Free energy of the three-state Potts model with couplings of both signs on the CdSO₄ net with two types of bond

The infinite CdSO₄ net has sites A and B in each cell (x,y,z). With a bare letter meaning cell 0, the bonds of type 1 are the translates of A–B and A–B(0,0,−1); those of type 2 are the translates of A–A(0,1,0) and B–B(1,0,0). Each site has one of the colours a, b, c, and δᵢⱼ is 1 for equal colours and 0 otherwise. The Boltzmann weight has a factor 3^δᵢⱼ for each bond of type 1 and (2/3)^δᵢⱼ for each bond of type 2. Z sums these weights on a box of N sites with free boundaries. Bound p = lim (ln Z)/N, which is −βf per site.

Bounds are rounded outwards (lower ones down, upper ones up). Gaps and percentages come from the printed numbers.

Take the uniform product state. By Gibbs–Bogoliubov, p is at least any state's entropy plus its mean log weight, here ln 3 + (1/3) ln 3 + (1/3) ln(2/3), so p ≥ 1.3296.

Order the sites by z, then y, then x, then letter, and write the weight as a product of one factor W per site, which depends on that site and on a few earlier ones, its shield. Summing over the last site turns its W into a number R(shield), and so on backwards, so each site multiplies Z by between min R and max R. Moving a positive factor from some sites in one W to their translates in another leaves p unchanged, and can make R more even. Each site is numbered 0, and its shield 1, 2, … is the first k of its list.
A: A(0,−1,0), B(0,0,−1), B(−1,0,0), B(0,1,−1), B(0,2,−1), B(0,−1,0), B(1,0,−1), A(1,−1,0), B(1,1,−1), B(0,3,−1)
B: A, B(−1,0,0), B(0,−1,0), B(1,0,−1), A(1,−1,0), B(1,−1,0), B(1,1,−1), B(2,0,−1), B(0,−2,0), B(0,1,−1)
Shield states are listed up to permuting the colours.

With nothing moved, only the sites that interact with site 0 matter.
A: W = 3^δ₀₂ · (2/3)^δ₀₁, so R(aa) = 2 + 2 = 4, R(ab) = 2/3 + 3 + 1 = 14/3.
B: W = 3^δ₀₁ · (2/3)^δ₀₂, so R(aa) = 2 + 2 = 4, R(ab) = 3 + 2/3 + 1 = 14/3.
Hence 4 × 4 ≤ e^(2p) ≤ 14/3 × 14/3, and 1.386 ≤ p ≤ 1.541.

At k = 3, move factors from 1,2 of B to 0,3 of A.
A: W = 3^δ₀₂ · (2/3)^δ₀₁ · (6/7)^δ₀₃, so R(aaa) = 12/7 + 2 = 26/7, R(aab) = 2 + 6/7 + 1 = 27/7, R(aba) = 4/7 + 3 + 1 = 32/7, R(abb) = 2/3 + 18/7 + 1 = 89/21, R(abc) = 2/3 + 3 + 6/7 = 95/21.
B: W = 3^δ₀₁ · (2/3)^δ₀₂ · (7/6)^δ₁₂, and R = 7/3 + 2×7/6 = 14/3 always.
Hence 26/7 × 14/3 ≤ e^(2p) ≤ 32/7 × 14/3, and 1.426 ≤ p ≤ 1.531.

At k = 4, move factors from 1,2 of A to 0,4 of A; 2,4 of A to 3,0 of B; 2,3 of A to 4,0 of B and 1,2 of B to 0,3 of A.
A: W = 3^δ₀₂ · (2/3)^δ₀₁ · (19/22)^(δ₀₄ − δ₁₂) · (19/18)^δ₂₄ · (20/19)^δ₂₃ · (13/15)^δ₀₃, so R(aaaa) = 1.9259 + 2×1.2865 ≈ 4.499, R(aaab) = 4.384, R(aaba) = 4.393, R(aabb) = 4.340, R(aabc) = 2.3158 + 1.0035 + 1 ≈ 4.319, R(abaa) = 4.499, R(abab) = 4.400, R(abac) = 4.441, R(abba) = 4.396, R(abbb) = 4.347, R(abbc) = 4.348, R(abca) = 4.442, R(abcb) = 4.353, R(abcc) = 4.415.
B: W = 3^δ₀₁ · (2/3)^δ₀₂ · (18/19)^δ₀₃ · (19/20)^δ₀₄ · (15/13)^δ₁₂, so R(aaaa) = 4.385, R(aaab) = 4.436, R(aaba) = 4.439, R(aabb) = 4.500, R(aabc) = 4.497, R(abaa) = 2.700 + 0.667 + 1 = 4.367, R(abab) = 4.475, R(abac) = 4.459, R(abba) = 4.482, R(abbb) = 3.000 + 0.600 + 1 = 4.600, R(abbc) = 4.582, R(abca) = 4.464, R(abcb) = 4.581, R(abcc) = 4.567.
Hence, rounding outwards, 4.319 × 4.366 ≤ e^(2p) ≤ 4.500 × 4.600, and 1.468 ≤ p ≤ 1.516.

Next, arbitrary moved factors are optimized for each side separately, the lower one by a local search. The upper bound is then the Markov entropy decomposition, which replaces the entropy per site by that of a site given its shield. Gaps are relative to Δ = p − 1.3297, the gain over uniformly random states, which is 0.163 at the midpoint of the best bounds.
k | shield states | p ≥ | p ≤ | gap/Δ | time
2 | 4 | 1.386 | 1.541 | 95% | 0.09 s
3 | 10 | 1.426 | 1.531 | 64% | 0.1 s
4 | 28 | 1.472 | 1.514 | 26% | 0.1 s
5 | 82 | 1.477 | 1.507 | 18% | 0.2 s
6 | 244 | 1.481 | 1.504 | 14% | 0.2 s
7 | 730 | 1.485 | 1.502 | 10% | 0.4 s
8 | 2,188 | 1.487 | 1.500 | 8.0% | 1 s
9 | 6,562 | 1.4877 | 1.4978 | 6.2% | 4 s
10 | 19,684 | 1.4896 | 1.4967 | 4.4% | 26 s

Adding B(0,1,−1) for A and B(1,0,−1) for B at k = 4 divides the gap by 2.5, while adding A(1,−1,0) for A and B(2,0,−1) for B at k = 8 removes 24% of it. The Bethe approximation, 1.4917, is not excluded by the bounds. At k = 6, the upper bound is 1.541 with nothing moved, no better with one-site factors, 1.506 with pairs and 1.504 with triples, as with all factors.

The local distribution that attains the k = 10 upper bound has, uncertified, ⟨δᵢⱼ⟩ = 0.614 on type 1 and ⟨δᵢⱼ⟩ = 0.225 on type 2, against 0.333 and 0.333 in the product state. With the weight (2/3)^(δᵢⱼ) changed to w^(δᵢⱼ), w = 8/15 gives p ≤ 1.4525 and w = 5/6 gives p ≤ 1.5533. As p is convex in ln w, with slope ⟨δᵢⱼ⟩ on type 2, chords to p ≥ 1.4896 prove 0.16 ≤ ⟨δᵢⱼ⟩ ≤ 0.29, averaged over bonds of type 2.